Anticommuting sets for the Majorana–Hubbard model on a graph of six sites and nine bonds

The γᵢ are Hermitian, with γᵢγⱼ + γⱼγᵢ = 2δᵢⱼ, and act on 8 states, of both fermion parities. A string is a Hermitian product such as iγ₁γ₂, and squares to 1. Enclose the lowest eigenvalue E₀ of
  (a) H = −iγ₁γ₂ − iγ₁γ₃ + iγ₂γ₃ − iγ₂γ₄ − iγ₃γ₄ + 2iγ₃γ₅ + 2iγ₃γ₆ + iγ₄γ₅ + iγ₄γ₆ + γ₃γ₄γ₅γ₆
  (b) H = −iγ₁γ₂ − iγ₁γ₃ − iγ₂γ₃ − iγ₂γ₄ − iγ₃γ₄ − iγ₃γ₅ − iγ₃γ₆ − iγ₄γ₅ − iγ₄γ₆ + 3γ₁γ₂γ₃γ₄ + 3γ₁γ₂γ₄γ₅

Bounds are rounded outwards (lower ones down, upper ones up). Percentages come from the rounded numbers as printed.

(a) Giving each term its own lowest eigenvalue, E₀ ≥ −12. These terms anticommute:
  iγ₁γ₂ with iγ₁γ₃, iγ₂γ₃, iγ₂γ₄
  iγ₁γ₃ with iγ₂γ₃, iγ₃γ₄, iγ₃γ₅, iγ₃γ₆, γ₃γ₄γ₅γ₆
  iγ₂γ₃ with iγ₂γ₄, iγ₃γ₄, iγ₃γ₅, iγ₃γ₆, γ₃γ₄γ₅γ₆
  iγ₂γ₄ with iγ₃γ₄, iγ₄γ₅, iγ₄γ₆, γ₃γ₄γ₅γ₆
  iγ₃γ₄ with iγ₃γ₅, iγ₃γ₆, iγ₄γ₅, iγ₄γ₆
  iγ₃γ₅ with iγ₃γ₆, iγ₄γ₅
  iγ₃γ₆ with iγ₄γ₆
  iγ₄γ₅ with iγ₄γ₆
A sum Σ aP of mutually anticommuting strings squares to Σ a², so it is at least −√(Σ a²). Splitting the terms into such groups,
  −iγ₁γ₃ + iγ₂γ₃ − iγ₃γ₄ + 2iγ₃γ₅ + 2iγ₃γ₆ ≥ −√(1 + 1 + 1 + 4 + 4) = −√11
  −iγ₂γ₄ + iγ₄γ₅ + iγ₄γ₆ ≥ −√(1 + 1 + 1) = −√3
  −iγ₁γ₂ + γ₃γ₄γ₅γ₆ ≥ −2 (term by term)
and E₀ ≥ −2 − √3 − √11 ≥ −7.0487.

Putting a = ⟨P⟩ gives Σ⟨P⟩² ≤ 1 on any such set. These inequalities can be added with weights, even where the sets overlap. The weighted sets
  1 × {iγ₁γ₂, iγ₁γ₃, iγ₂γ₃}
  2 × {iγ₁γ₂, iγ₂γ₃, iγ₂γ₄}
  8 × {iγ₁γ₃, iγ₂γ₃, iγ₃γ₄, iγ₃γ₅, iγ₃γ₆}
  4 × {iγ₂γ₄, iγ₃γ₄, iγ₄γ₅, iγ₄γ₆}
  3 × {iγ₂γ₃, iγ₂γ₄, γ₃γ₄γ₅γ₆}
add up to 3⟨iγ₁γ₂⟩² + 9⟨iγ₁γ₃⟩² + 14⟨iγ₂γ₃⟩² + 9⟨iγ₂γ₄⟩² + 12⟨iγ₃γ₄⟩² + 8⟨iγ₃γ₅⟩² + 8⟨iγ₃γ₆⟩² + 4⟨iγ₄γ₅⟩² + 4⟨iγ₄γ₆⟩² + 3⟨γ₃γ₄γ₅γ₆⟩² ≤ 18. By Cauchy–Schwarz, with each squared coupling divided by its coefficient in that sum,
  ⟨H⟩² ≤ 18·(1/3 + 1/9 + 1/14 + 1/9 + 1/12 + 4/8 + 4/8 + 1/4 + 1/4 + 1/3) = 641/14,
so E₀ ≥ −6.7666.

For an upper bound, start from the state with iγ₁γ₂ = 1, iγ₄γ₅ = iγ₃γ₆ = −1. With c = cos θ and s = sin θ, U = exp(iθG/2) has U†PU = cP + i·sPG if P anticommutes with G. Apply U in turn for
  G = iγ₃γ₄, c₁ = 24/25, s₁ = −7/25
  G = iγ₂γ₆, c₂ = 24/25, s₂ = 7/25
  G = iγ₁γ₄, c₃ = 12/13, s₃ = −5/13
  G = iγ₂γ₃, c₄ = 24/25, s₄ = 7/25
Only products of the fixed strings have nonzero means in the starting state, so ⟨iγ₁γ₂⟩ = c₂c₃c₄ − s₁s₂s₃c₄ = 2568/3125, ⟨iγ₁γ₃⟩ = c₂c₃s₄ − s₁s₂s₃s₄ = 749/3125, ⟨iγ₂γ₃⟩ = −c₁s₂ = −168/625, ⟨iγ₂γ₄⟩ = −s₁s₂c₃c₄ − c₂s₃c₄ = 6624/15625, ⟨iγ₃γ₄⟩ = −s₁s₂c₃s₄ − c₂s₃s₄ = 1932/15625, ⟨iγ₃γ₅⟩ = s₁c₄ = −168/625, ⟨iγ₃γ₆⟩ = −c₁c₂c₄ = −13824/15625, ⟨iγ₄γ₅⟩ = −c₁c₃ = −288/325, ⟨iγ₄γ₆⟩ = −s₁c₂c₃ + s₂s₃ = 1141/8125, ⟨γ₃γ₄γ₅γ₆⟩ = −c₂c₃c₄ + s₁s₂s₃c₄ = −2568/3125. This gives ⟨H⟩ = −2568/3125 − 749/3125 − 168/625 − 6624/15625 − 1932/15625 + 2·(−168/625) + 2·(−13824/15625) − 288/325 + 1141/8125 − 2568/3125 ≤ −5.7523.

Hence −6.7666 ≤ E₀ ≤ −5.7523, a gap of 18% of the trial energy's depth below the spectrum's mean (at 0). Numerically (uncertified) E₀ ≈ −5.7983, so the lower bound has 95% of the slack. In the numerical ground state the sets have Σ⟨P⟩² ≈ 0.78, 0.92, 1.00, 0.99, 0.92. Equality in the bound would need, among other things, ⟨iγ₄γ₆⟩ ≈ −0.67, ⟨iγ₃γ₅⟩ ≈ −0.67 and ⟨iγ₁γ₃⟩ ≈ 0.30, where that state has 0.16, −0.33 and 0.19.

(b) Term by term, E₀ ≥ −15. These terms anticommute:
  iγ₁γ₂ with iγ₁γ₃, iγ₂γ₃, iγ₂γ₄
  iγ₁γ₃ with iγ₂γ₃, iγ₃γ₄, iγ₃γ₅, iγ₃γ₆, γ₁γ₂γ₄γ₅
  iγ₂γ₃ with iγ₂γ₄, iγ₃γ₄, iγ₃γ₅, iγ₃γ₆, γ₁γ₂γ₄γ₅
  iγ₂γ₄ with iγ₃γ₄, iγ₄γ₅, iγ₄γ₆
  iγ₃γ₄ with iγ₃γ₅, iγ₃γ₆, iγ₄γ₅, iγ₄γ₆, γ₁γ₂γ₄γ₅
  iγ₃γ₅ with iγ₃γ₆, iγ₄γ₅, γ₁γ₂γ₃γ₄, γ₁γ₂γ₄γ₅
  iγ₃γ₆ with iγ₄γ₆, γ₁γ₂γ₃γ₄
  iγ₄γ₅ with iγ₄γ₆, γ₁γ₂γ₃γ₄
  iγ₄γ₆ with γ₁γ₂γ₃γ₄, γ₁γ₂γ₄γ₅
  γ₁γ₂γ₃γ₄ with γ₁γ₂γ₄γ₅
Grouping the terms,
  −iγ₁γ₃ − iγ₂γ₃ − iγ₃γ₄ − iγ₃γ₅ − iγ₃γ₆ ≥ −√(1 + 1 + 1 + 1 + 1) = −√5
  −iγ₂γ₄ − iγ₄γ₅ ≥ −√(1 + 1) = −√2
  3γ₁γ₂γ₃γ₄ + 3γ₁γ₂γ₄γ₅ − iγ₄γ₆ ≥ −√(9 + 9 + 1) = −√19
  −iγ₁γ₂ ≥ −1
and E₀ ≥ −1 − √2 − √5 − √19 ≥ −9.0092.

The weighted sets
  3 × {iγ₁γ₂, iγ₂γ₃, iγ₂γ₄}
  2 × {iγ₃γ₅, iγ₄γ₅, γ₁γ₂γ₃γ₄}
  5 × {iγ₁γ₃, iγ₂γ₃, iγ₃γ₄, iγ₃γ₅, γ₁γ₂γ₄γ₅}
  1 × {iγ₃γ₅, γ₁γ₂γ₃γ₄, γ₁γ₂γ₄γ₅}
  1 × {iγ₂γ₄, iγ₃γ₄, iγ₄γ₅, iγ₄γ₆}
  3 × {iγ₃γ₆, iγ₄γ₆, γ₁γ₂γ₃γ₄}
  4 × {iγ₄γ₆, γ₁γ₂γ₃γ₄, γ₁γ₂γ₄γ₅}
add up to 3⟨iγ₁γ₂⟩² + 5⟨iγ₁γ₃⟩² + 8⟨iγ₂γ₃⟩² + 4⟨iγ₂γ₄⟩² + 6⟨iγ₃γ₄⟩² + 8⟨iγ₃γ₅⟩² + 3⟨iγ₃γ₆⟩² + 3⟨iγ₄γ₅⟩² + 8⟨iγ₄γ₆⟩² + 10⟨γ₁γ₂γ₃γ₄⟩² + 10⟨γ₁γ₂γ₄γ₅⟩² ≤ 19. By Cauchy–Schwarz,
  ⟨H⟩² ≤ 19·(1/3 + 1/5 + 1/8 + 1/4 + 1/6 + 1/8 + 1/3 + 1/3 + 1/8 + 9/10 + 9/10) = 1729/24,
so E₀ ≥ −8.4878.

For an upper bound, start from the state with iγ₁γ₂ = iγ₄γ₅ = iγ₃γ₆ = 1. Apply U in turn for
  G = iγ₄γ₆, c₁ = 4/5, s₁ = −3/5
  G = iγ₁γ₃, c₂ = 40/41, s₂ = −9/41
Then ⟨iγ₁γ₂⟩ = c₂ = 40/41, ⟨iγ₁γ₃⟩ = ⟨iγ₂γ₄⟩ = ⟨iγ₃γ₅⟩ = ⟨iγ₄γ₆⟩ = 0, ⟨iγ₂γ₃⟩ = −s₂ = 9/41, ⟨iγ₃γ₄⟩ = −s₁c₂ = 24/41, ⟨iγ₃γ₆⟩ = c₁c₂ = 32/41, ⟨iγ₄γ₅⟩ = c₁ = 4/5, ⟨γ₁γ₂γ₃γ₄⟩ = s₁ = −3/5, ⟨γ₁γ₂γ₄γ₅⟩ = −c₁c₂ = −32/41. This gives ⟨H⟩ = −40/41 − 9/41 − 24/41 − 32/41 − 4/5 + 3·(−3/5) + 3·(−32/41) = −1538/205 ≤ −7.5024.

Hence −8.4878 ≤ E₀ ≤ −7.5024, a gap of 13% of the trial energy's depth below the spectrum's mean (at 0). Numerically E₀ ≈ −7.5685, so the lower bound has 93% of the slack. In the ground state the sets have Σ⟨P⟩² ≈ 0.98, 0.97, 1.00, 0.98, 0.96, 0.98, 0.98. Equality in the bound would need, among other things, ⟨iγ₁γ₃⟩ ≈ 0.45, ⟨iγ₂γ₄⟩ ≈ 0.56 and ⟨iγ₄γ₆⟩ ≈ 0.28, where that state has 0.005, 0.12 and −0.03.